Rydberg blockade on a king's graph with vacancies (18 atoms), at detuning Δ = −1

18 atoms sit on a square grid of spacing 1 (dots are empty):
  1  .  2  .  3
  4  5  6  .  7
  8  9 10 11  .
 12  . 13 14 15
 16  . 17 18  .
A radius of 1.6 blockades 36 pairs. No such pair may be doubly excited. In units of half the Rabi frequency, H = −Σ σˣᵢ − Δk on the allowed configurations, where k counts excited atoms and Δ = −1. Bound the lowest energy E₀.

Bounds, including those on Hψ/ψ, ⟨k⟩ and the cliques' levels, are rounded outwards (lower ones down, upper ones up). Widths come from the printed bounds.

Keeping the blockade only inside the cliques {1}, {2}, {3,7}, {4,5,8,9}, {6,10,11}, {12,16}, {13,14,17,18}, {15} enlarges the space, which can only lower the energy. Each clique is then a superatom whose drive grows as √size, with lowest level −(−1 + √(1 + 4×4))/2 > −1.562, −(−1 + √(1 + 4×3))/2 > −1.303, −(−1 + √(1 + 4×2))/2 = −1 and −(−1 + √(1 + 4×1))/2 > −0.619, so E₀ ≥ −2×1.562 − 1.303 − 2×1 − 3×0.619 = −8.284.

Off-diagonal elements are ≤ 0, so E₀ ≥ min Hψ/ψ for any ψ > 0 (Barta). The N(k) configurations with k excitations leave at most F(k) atoms free to be excited. Take ψ = 0.48ᵏ. Then Hψ/ψ (last column) is lowest for an excited set that leaves the most free:
k | N | such a set | its free atoms | F | −k/0.48 + k − 0.48F ≥
0 | 1 | {} | {1…18} | 18 | −8.64
1 | 18 | {3} | {1,2,4,5,6,8…18} | 16 | −8.77
2 | 117 | {3,16} | {1,2,4,5,6,8,9,10,11,13,14,15,17,18} | 14 | −8.89
3 | 359 | {1,2,3} | {8…18} | 11 | −8.53
4 | 569 | {1,2,3,16} | {8,9,10,11,13,14,15,17,18} | 9 | −8.66
5 | 470 | {1,2,3,8,16} | {10,11,13,14,15,17,18} | 7 | −8.78
6 | 193 | {1,2,3,8,10,16} | {15,17,18} | 3 | −7.94
7 | 35 | {1,2,8,10,15,16,17} | {3,7} | 2 | −8.55
8 | 2 | {1,2,3,8,10,15,16,17} | {} | 0 | −8.67
So this ψ gives E₀ ≥ −8.89. From above, ψ = 0.4ᵏ weights the rows by N×0.16ᵏ, mostly k = 0 (11.4%), k = 1 (32.8%), k = 2 (34.1%), k = 3 (16.8%) and k = 4 (4.3%). The unrounded weights give ⟨k⟩ ≥ 1.714, so E₀ ≤ −(−1 + 2/0.4)⟨k⟩ ≤ −6.85.

Now let ψ be any function of k. Barta gives E₀ ≥ −8.7 if every ratio r(k) = ψ(k+1)/ψ(k) has F(k)r(k) ≤ 8.7 + k − k/r(k−1). Rounding each down:
  r(0) = 8.7/18 → 0.483
  r(1) = (8.7 + 1 − 1/0.483)/16 → 0.476
  r(2) = (8.7 + 2 − 2/0.476)/14 → 0.464
  r(3) = (8.7 + 3 − 3/0.464)/11 → 0.475
  r(4) = (8.7 + 4 − 4/0.475)/9 → 0.475
  r(5) = (8.7 + 5 − 5/0.475)/7 → 0.453
  r(6) = (8.7 + 6 − 6/0.453)/3 → 0.484
  r(7) = (8.7 + 7 − 7/0.484)/2 → 0.618
and finally 8.7 + 8 − 8/0.618 ≈ 3.8 ≥ 0. This is a tridiagonal eigenproblem with squared off-diagonals (k+1)F(k) = 18, 32, 42, 44, 45, 42, 21, 16. Rayleigh's upper bound replaces F(k) by its mean (k+1)N(k+1)/N(k), giving 18, 2²×117/18 ≈ 26.0, 3²×359/117 ≈ 27.6, 4²×569/359 ≈ 25.4, 5²×470/569 ≈ 20.7, 6²×193/470 ≈ 14.8, 7²×35/193 ≈ 8.89, 8²×2/35 ≈ 3.66.

Barta's and Rayleigh's bounds, each optimized separately, with parameters counted after symmetry and widths relative to the 7.048 that driving provably gains:
  ψ(k), from the two tridiagonal eigenvalues (8 parameters): [−8.6931, −6.8732], 26%
  a factor per excited atom (18 parameters, 0.1 s): [−7.8948, −7.0372], 12%
  × a function of k (25 parameters, 0.2 s): [−7.5820, −7.0393], 7.7%
  × a factor per free atom (38 parameters, 1 s): [−7.1115, −7.0477], 0.91%
  × pair factors at distance 2 in the blockade graph (77 parameters, 3 s): [−7.0758, −7.0478], 0.40%
  eigenvector (all 1764 configurations): [−7.0481, −7.0480]

Eigenvectors also give E₀ ≥ −6.5874 at Δ = −1.25 and −7.5633 at −0.75. By concavity in Δ, the ground state's ⟨k⟩ lies between 4(7.048 − 6.5874) = 1.8424 and 4(7.5633 − 7.048) = 2.0612.